A massless particle in a sum of two powers: local-energy bounds for a nonlocal operator

In the continuum in three dimensions (ħ = c = 1), H = |p| + V(r), where |p| = √(−∇²) and V = r² + 15r^(3/2). Bound the lowest level E for ℓ = 0, ℓ = 1 and ℓ = 3. Gaps are relative to the kinetic energy.

Bounds are rounded outwards (lower ones down, upper ones up). Gaps come from the printed numbers.

Dividing out r^ℓ turns each sector into the radial problem in D = 3 + 2ℓ dimensions. The kernel of |p| is negative off the diagonal, so Barta's inequality survives: E ≥ inf L, with L = V + (|p|ψ)/ψ, for any positive ψ. Take ψ = z^h Q(z), with z = a²/(a² + r²), h = (D + 1)/2 and a polynomial Q. Since z^h is the Poisson kernel, |p| acts on it by a derivative in a, and further derivatives give |p|z^(h+j) = z^h Tⱼ(z)/a, with T₀ = 2hz − 1 and Tⱼ₊₁ = Tⱼ + [Tⱼ/2 − (1 − z)(hTⱼ + zTⱼ′)]/(h + j). For each number of terms, a is chosen anew and linear programs choose Q, which is rounded to integers, and interval arithmetic proves each infimum. The tables show L at a few radii, the Ritz upper bound from the same functions, and the gap between the two bounds.

For ℓ = 0, D = 3, and the recursion starts with T₀ = −1 + 4z, T₁ = −1/4 − 2z + 6z², T₂ = −1/8 − z/2 − 3z² + 8z³ and T₃ = −5/64 − z/4 − 3z²/4 − 4z³ + 10z⁴.
- a = 0.4 and Q = 1 give L = V + (−5 + 20z)/2 ≥ 6.39, tightest at r ≈ 0.35. This ψ has ⟨|p|⟩ = 15/4 and ⟨V⟩ ≈ 3.5141.
- a = 0.5 and Q = 1 + z give L = V + (−5 + 8z + 24z²)/(2Q) ≥ 6.54, tightest at r ≈ 0.31.
- a = 0.6 and Q = 1 + 1792z + 1663z² give L = V + (−26275 − 176460z + 230520z² + 532160z³)/(24Q) ≥ 6.75, tightest at r ≈ 0 and 0.34.
- a = 0.4 and Q = 1 + 10427z − 13701z² + 5505z³ give L = V + (−424065 − 4920240z + 31851600z² − 42120960z³ + 17616000z⁴)/(128Q) ≥ 6.838, tightest at r ≈ 0.17 and 0.40.
- a = 0.6 and Q = 2 − 14z + 53z² + 365z³ − 559z⁴ + 239z⁵ give L ≥ 6.916, tightest at r ≈ 0.28 and 0.56.
terms | L(0.06) | L(0.15) | L(0.3) | L(0.8) | L(1.5) | lower | upper | gap | lower bound's time
1 | 7.50 | 7.16 | 6.45 | 10.87 | 27.97 | 6.39 | 7.265 | 21% | 8 ms
2 | 6.82 | 6.77 | 6.55 | 11.04 | 28.01 | 6.54 | 6.968 | 10% | 0.1 s
3 | 6.85 | 6.90 | 6.77 | 9.68 | 23.13 | 6.75 | 6.945 | 4.7% | 0.2 s
4 | 6.994 | 6.844 | 6.880 | 9.187 | 22.14 | 6.838 | 6.9405 | 2.5% | 0.2 s
6 | 6.994 | 6.973 | 6.917 | 7.001 | 9.623 | 6.916 | 6.9364 | 0.49% | 0.2 s
With up to eight terms Ritz reaches 6.9364, which leaves a gap of 0.49% of the kinetic energy, itself about 4.18.

For ℓ = 1, D = 5, and the recursion starts with T₀ = −1 + 6z, T₁ = −1/6 − 2z + 8z², T₂ = −1/16 − 3z/8 − 3z² + 10z³ and T₃ = −1/32 − 3z/20 − 3z²/5 − 4z³ + 12z⁴.
- a = 0.5 and Q = 1 give L = V + (−2 + 12z) ≥ 9.26, tightest at r ≈ 0.38. This ψ has ⟨|p|⟩ = 5 and ⟨V⟩ ≈ 5.1719.
- a = 0.6 and Q = 1 + 3563z give L = V + (−17845 − 213600z + 855120z²)/(18Q) ≥ 9.44, tightest at r ≈ 0.39.
- a = 0.6 and Q = 1 + 894z + 6246z² − 3569z³ give L = V + (−68615 − 574224z − 1511136z² + 12277760z³ − 6852480z⁴)/(96Q) ≥ 9.53, tightest at r ≈ 0 and 0.45.
- a = 0.6 and Q = 13 − 140z + 552z² − 608z³ + 246z⁴ − 15z⁵ give L ≥ 9.7173, tightest at r ≈ 0.30 and 0.53.
- With three terms the search removed under 15% of the error, so no bound is listed.
terms | L(0.08) | L(0.2) | L(0.4) | L(1) | L(2) | lower | upper | gap | lower bound's time
1 | 10.05 | 9.73 | 9.27 | 16.40 | 45.13 | 9.26 | 10.172 | 16% | 8 ms
2 | 9.83 | 9.74 | 9.45 | 15.15 | 40.85 | 9.44 | 9.745 | 5.2% | 0.1 s
4 | 9.71 | 9.83 | 9.57 | 13.74 | 35.62 | 9.53 | 9.728 | 3.4% | 0.3 s
6 | 9.8040 | 9.7447 | 9.7219 | 9.7955 | 45.10 | 9.7173 | 9.72669 | 0.16% | 0.3 s
With up to eight terms Ritz reaches 9.72660, which leaves a gap of 0.16% of the kinetic energy, itself about 5.87.

For ℓ = 3, D = 9, and the recursion starts with T₀ = −1 + 10z, T₁ = −1/10 − 2z + 12z², T₂ = −1/40 − z/4 − 3z² + 14z³ and T₃ = −1/112 − z/14 − 3z²/7 − 4z³ + 16z⁴.
- a = 0.6 and Q = 1 give L = V + (−5 + 50z)/3 ≥ 13.71, tightest at r ≈ 0.48. This ψ has ⟨|p|⟩ = 15/2 and ⟨V⟩ ≈ 7.0473.
- a = 0.8 and Q = 2 − 14z + 27z² give L = V + (−51 + 1650z − 9960z² + 15120z³)/(32Q) ≥ 14.072, tightest at r ≈ 0.52.
- a = 0.6 and Q = 53 − 752z + 3765z² − 6699z³ + 5205z⁴ − 1509z⁵ give L ≥ 14.142, tightest at r ≈ 0.38 and 0.62.
- With two or four terms the search removed under 15% of the error, so no bound is listed.
terms | L(0.1) | L(0.3) | L(0.6) | L(1.2) | L(3) | lower | upper | gap | lower bound's time
1 | 15.03 | 14.22 | 14.00 | 22.82 | 85.92 | 13.71 | 14.548 | 9.8% | 7 ms
3 | 14.275 | 14.271 | 14.109 | 15.398 | 87.44 | 14.072 | 14.1628 | 1.1% | 0.2 s
6 | 14.413 | 14.186 | 14.142 | 14.352 | 87.14 | 14.142 | 14.1602 | 0.21% | 0.5 s
With up to eight terms Ritz reaches 14.1600, which leaves a gap of 0.21% of the kinetic energy, itself about 8.54.

The step from ℓ = 0 to ℓ = 1 is between 2.780 and 2.811.